Inner projections for two particles in a two-dimensional trap, with inverse-quartic repulsion

Two particles in ℝ² have H = ½(p₁² + p₂² + r₁² + r₂²) + V in oscillator units, with V = 30/r⁴ at distance r. E is the lowest level with relative angular momentum 2 (as for bosons) and an unexcited centre of mass.

Bounds are rounded outwards (lower ones down, upper ones up). Gaps come from the printed numbers.

Write the state as f(r) times the free r² exp(−r²/4). On f, H = 4 + K + V, and means ⟨…⟩ have the weight r⁵ exp(−r²/2). Here Krᵏ = k rᵏ − k(k + 4) rᵏ⁻², so Kr = −5/r + r and Kr² = −12 + 2r². Its levels are 0, 2, 4, … ⟨Krᵏ⟩ = 0 and ⟨r⟩ = μ = (15/8)√(π/2) ≈ 2.349964 give ⟨r⁻¹⟩ = (1/5)μ, ⟨r²⟩ = 6, ⟨r³⟩ = 7μ, ⟨r⁴⟩ = 48, ⟨r⁵⟩ = 63μ, ⟨r⁶⟩ = 480, ⟨r⁷⟩ = 693μ and ⟨r⁸⟩ = 5760.

Schwarz's inequality gives V ≥ |g⟩⟨g|/⟨g²/V⟩ for any g. Choosing g = (K − ε)f makes this weaker repulsion solvable: it lifts as many of K's levels above ε as the quadratic form G = ⟨fg⟩ + ⟨g²/V⟩ has negative directions. Try f = 1, with Kf = 0 and 1/V = r⁴/30:
⟨r⁴f²⟩ = ⟨r⁴⟩ = 48.
So G = (8/5)ε² − ε, negative from 0 to 0.625. Hence E − 4 ≥ 0.625.

At ε = 1.09, one level must be lifted:
f = 1 − 0.93r − 0.025r²
g = 4.65/r − 0.79 + 0.0837r − 0.02275r²
⟨fg⟩ ≈ ⟨4.65/r − 5.1145 + 0.70215r − 0.080841r² + 0.019065r³ + 0.00056875r⁴⟩ ≈ −1.423138
⟨g²/V⟩ ≈ ⟨0.72075r² − 0.2449r³ + 0.04675033r⁴ − 0.0114607r⁵ + 0.00143169r⁶ − 0.000126945r⁷ + 0.00001725208r⁸⟩ ≈ 1.423092.
G ≈ −0.000046 < 0, so E − 4 ≥ 1.09. Bazley's projection on 1, 2, 4, 8 and 16 of K's eigenfunctions gives 0.625, 0.989, 1.0946, 1.0990 and 1.09983.

Building f from the first n of 1, r, r², …, with Rayleigh–Ritz in the same, encloses E − 4. Gaps are relative to V's shift of this level, about 1.10.
n | lower | upper | gap | time
2 | 1.087 | 1.172 | 7.7% | 9 ms
3 | 1.090 | 1.116 | 2.4% | 9 ms
4 | 1.0952 | 1.1020 | 0.62% | 10 ms
6 | 1.09982 | 1.10063 | 0.074% | 20 ms
8 | 1.10000 | 1.10017 | 0.015% | 30 ms
12 | 1.1000860 | 1.1000957 | 0.00088% | 60 ms
16 | 1.1000879 | 1.1000890 | 0.00010% | 90 ms
24 | 1.100088596 | 1.100088615 | 1.7×10⁻⁶% | 0.22 s
So 5.100088596 ≤ E ≤ 5.100088615.